Choosing moments to bound the energy of an eight-site piece of the square lattice in the Hubbard model

The sites, with one orbital each, lie on a square grid:

 1   2   3
     4   5   6
         7   8

The nine nearest-neighbour bonds are 1–2–3, 4–5–6, 7–8, 2–4, 3–5, 5–7 and 6–8. The Hamiltonian is H = −t Σ hᵢⱼ + Σ εᵢnᵢ + U Σ nᵢ↑nᵢ↓, where hᵢⱼ = Σσ (c†ᵢσ cⱼσ + h.c.) hops along a bond. Here t = 1 and U = 8, so energies are in units of t. The site energy εᵢ is 3 on site 8, and 0 elsewhere.

E₀ is the lowest energy of this finite lattice model with four electrons. Which of 12 families of constraints raise a lower bound on it most cheaply?

Bounds are rounded outwards (lower ones down, upper ones up). Unless stated otherwise, gaps and percentages come from the printed numbers.

The one-electron levels are −2.407, −1.334, −0.153, 0 (twice), 1, 2.228 and 3.666, so four free electrons close a shell below a gap of 1.181, at a total of −7.48. With the interaction, the best determinant found, which breaks spin symmetry with |n↑ − n↓| up to 0.77, gives E₀ ≤ −4.2700, and a Lanczos vector of spin 0 over 784 determinants gives E₀ ≤ −5.4381. Their difference, 1.1681, serves as the correlation energy.

A ground state makes the matrix ⟨A†B⟩ positive semidefinite for A, B in any list of operators, and has ⟨A†(Σnᵢ − 4)⟩ = 0, so the least ⟨H⟩ under these conditions is a lower bound. The first list has 1, cᵢσ, nᵢ, nᵢ↑nᵢ↓, cᵢ↑cᵢ↓, the spins Sᵢ and their adjoints. Averaging over spin rotations and the four permutations of the sites that preserve H leaves 129 unknown moments, and the bound is −7.4825, which up to rounding is no better than dropping the interaction. No state has the optimal moments found. They make site 2 empty, single and double with probabilities p₀ = 0.045, p₁ = 0.955 and p₂ = 0.000, for which Cauchy–Schwarz limits √(⟨h₁₂⟩² + ⟨h₂₃⟩² + ⟨h₂₄⟩²) to √(8p₁)(√p₀ + √p₂) = 0.59, yet they have √(1.213² + 1.018² + 1.018²) = 1.88.

At site 2 the equations of motion are
  [c₂↑, H] = −c₁↑ − c₃↑ − c₄↑ + 8n₂↓c₂↑,
  [n₂↓c₂↑, H] = 8n₂↓c₂↑ − (n₂↓c₁↑ − S⁻₂c₁↓ + c†₁↓c₂↑c₂↓) − (n₂↓c₃↑ − S⁻₂c₃↓ + c†₃↓c₂↑c₂↓) − (n₂↓c₄↑ − S⁻₂c₄↓ + c†₄↓c₂↑c₂↓).
They suggest some of these 12 candidates, each taken together with adjoints, spin-rotated images and i ↔ j:
- Hubbard operators: nᵢ↓cᵢ↑ on the 8 sites
- spin-flip hops: c†ᵢ↑cⱼ↓ on the 9 bonds
- triplet pairs: cᵢ↑cⱼ↑ on the 9 bonds
- spin-dressed electrons: Sᶻᵢcⱼ↑ + S⁻ᵢcⱼ↓ on the 9 bonds
- charge-dressed electrons: nᵢcⱼ↑ on the 9 bonds
- pair-dressed holes: c†ⱼ↓cᵢ↑cᵢ↓ on the 9 bonds
- exchange operators: Sᵢ·Sⱼ on the 9 bonds
- assisted hops: Σσ (nᵢ,−σ − ½)c†ᵢσ cⱼσ on the 9 bonds
- distant spin dressings: Sᶻᵢcₖ↑ + S⁻ᵢcₖ↓ on the 10 pairs i, k two bonds apart
- distant pair dressings: c†ₖ↓cᵢ↑cᵢ↓ on the 10 pairs i, k two bonds apart
- three-site operators: the spin-½ parts of c†cc, one factor per site, on the 14 connected triples
- three-site density matrices: ρ ⪰ 0 on the 14 connected triples

Each round tries every candidate left. The table gives the share of the remaining gap that it closes, and in brackets the moments that it adds. Of those that close at least 2% and a third of the round's largest share, the best per added moment is kept. A row ends when its family is kept. We stop after six rounds. Figures for sets whose bounds aren't printed use unrounded values.

candidate | round 1 | round 2 | round 3 | round 4 | round 5 | round 6
Hubbard operators | 74% (49)
spin-flip hops | 1% (66) | 0% (56) | 7% (44) | 3% (38) | 1% (30) | 2% (22)
triplet pairs | 0% (16) | 0% (16) | 0% (16) | 0% (16) | 0% (8) | 0% (8)
spin-dressed electrons | 0% (119) | 72% (152)
charge-dressed electrons | 7% (119) | 54% (152) | 46% (218) | 45% (275)
pair-dressed holes | 53% (110) | 18% (148) | 20% (210) | 15% (267) | 23% (333) | 34% (257)
exchange operators | 0% (64) | 0% (64) | <0.1% (64) | 0.1% (52) | 0.1% (52) | 0% (32)
assisted hops | 32% (249) | 34% (228) | 14% (228) | 16% (228) | 5% (184) | 4% (112)
distant spin dressings | 0% (122) | 29% (145) | 48% (223)
distant pair dressings | 17% (111) | 9% (149) | 10% (224) | 18% (273) | 23% (344) | 37% (300)
three-site operators | 1% (747) | 46% (917) | 59% (1119) | 58% (1307) | 69% (1332) | 67% (1256)
three-site density matrices | 67% (471) | 54% (440) | 47% (368) | 44% (344) | 33% (280)

round | added | moments | largest block | seconds for the kept set | E₀ ≥ | gap/correlation energy
1 | Hubbard operators | 178 | 12 | 0.07 | −5.9619 | 45%
2 | spin-dressed electrons | 330 | 22 | 0.1 | −5.5850 | 13%
3 | distant spin dressings | 553 | 32 | 0.2 | −5.5148 | 6.6%
4 | charge-dressed electrons | 828 | 42 | 0.6 | −5.4805 | 3.6%
5 | three-site density matrices | 1108 | 42 | 1.4 | −5.4665 | 2.4%
6 | pair-dressed holes | 1365 | 52 | 2.2 | −5.4568 | 1.6%

The spin-dressed electrons work together with the Hubbard operators: they raise the bound by under 0.001 in round 1, but by 0.3769 in round 2. Once the Hubbard operators are in, the gain from three-site density matrices falls from 1.376 to 0.282. Leaving one family out of the final set multiplies its gap by 3.1 (Hubbard operators), 2.9 (spin-dressed electrons), 2.2 (distant spin dressings), 1.58 (charge-dressed electrons), 1.74 (three-site density matrices) and 1.52 (pair-dressed holes).

Here are some uncertified moments of the optima found, beside the symmetry-averaged trial state's. Spin correlations are left out where the energy needn't fix them yet.

moment | round 1 | round 2 | round 6 | trial state
⟨n₁⟩ | 0.645 | 0.539 | 0.498 | 0.488
⟨n₂⟩ | 0.648 | 0.613 | 0.611 | 0.612
⟨n₃⟩ | 0.448 | 0.480 | 0.475 | 0.474
⟨n₅⟩ | 0.624 | 0.607 | 0.603 | 0.601
⟨n₆⟩ | 0.521 | 0.571 | 0.602 | 0.608
⟨n₁↑n₁↓⟩ | 0.004 | 0.003 | 0.003 | 0.003
⟨n₂↑n₂↓⟩ | 0.005 | 0.022 | 0.025 | 0.026
⟨n₃↑n₃↓⟩ | 0.005 | 0.006 | 0.006 | 0.006
⟨n₅↑n₅↓⟩ | 0.012 | 0.026 | 0.027 | 0.027
⟨n₆↑n₆↓⟩ | 0.004 | 0.005 | 0.006 | 0.007
⟨h₁₂⟩ | 1.026 | 0.904 | 0.886 | 0.883
⟨h₂₃⟩ | 0.779 | 0.826 | 0.836 | 0.840
⟨h₃₅⟩ | 0.708 | 0.669 | 0.626 | 0.615
⟨h₅₆⟩ | 0.816 | 0.823 | 0.840 | 0.848
⟨h₆₈⟩ | 0.545 | 0.529 | 0.511 | 0.513
⟨S₁·S₂⟩ | – | −0.117 | −0.126 | −0.128
⟨S₂·S₃⟩ | – | −0.113 | −0.115 | −0.118
⟨S₃·S₅⟩ | – | −0.066 | −0.058 | −0.055
⟨S₅·S₆⟩ | – | −0.112 | −0.127 | −0.128

The mean occupations per one-electron orbital, each rounded on its own, are:

level | round 1 | round 2 | round 6 | trial state
−2.407 | 1.768 | 1.804 | 1.764 | 1.764
−1.334 | 1.464 | 1.549 | 1.608 | 1.616
−0.153 | 0.742 | 0.260 | 0.135 | 0.115
0.000 | 0.000 | 0.097 | 0.145 | 0.148
1.000 | 0.018 | 0.137 | 0.128 | 0.134
2.228 | 0.008 | 0.054 | 0.069 | 0.069
3.666 | 0.0003 | 0.002 | 0.005 | 0.006

With the multipliers checked in interval arithmetic, the families kept give −5.4568 ≤ E₀ ≤ −5.4381. For other values of U, here is the bracket with the first list and Hubbard operators, and the share of it that one more family closes.

U | −8 | −2 | 1 | 2 | 4 | 16
E₀ ≤ | −18.108 | −9.151 | −6.926 | −6.511 | −5.967 | −5.055
E₀ ≥ | −18.479 | −9.255 | −6.956 | −6.613 | −6.249 | −5.791
spin-flip hops | 0.3% | 0% | 0% | 0% | 1% | 0%
triplet pairs | 0% | 0% | 0% | 0% | 0% | 0%
spin-dressed electrons | 25% | 30% | 56% | 62% | 68% | 73%
charge-dressed electrons | 45% | 30% | 45% | 48% | 54% | 55%
pair-dressed holes | 32% | 19% | 29% | 31% | 32% | 7%
exchange operators | 0% | 0% | 0% | 0% | 0% | 0%
assisted hops | 6% | 0.4% | 1% | 7% | 22% | 48%
distant spin dressings | 11% | 26% | 47% | 49% | 45% | 20%
distant pair dressings | 14% | 16% | 23% | 23% | 19% | 4%
three-site operators | 15% | 40% | 52% | 53% | 53% | 41%
three-site density matrices | 36% | 23% | 36% | 43% | 53% | 48%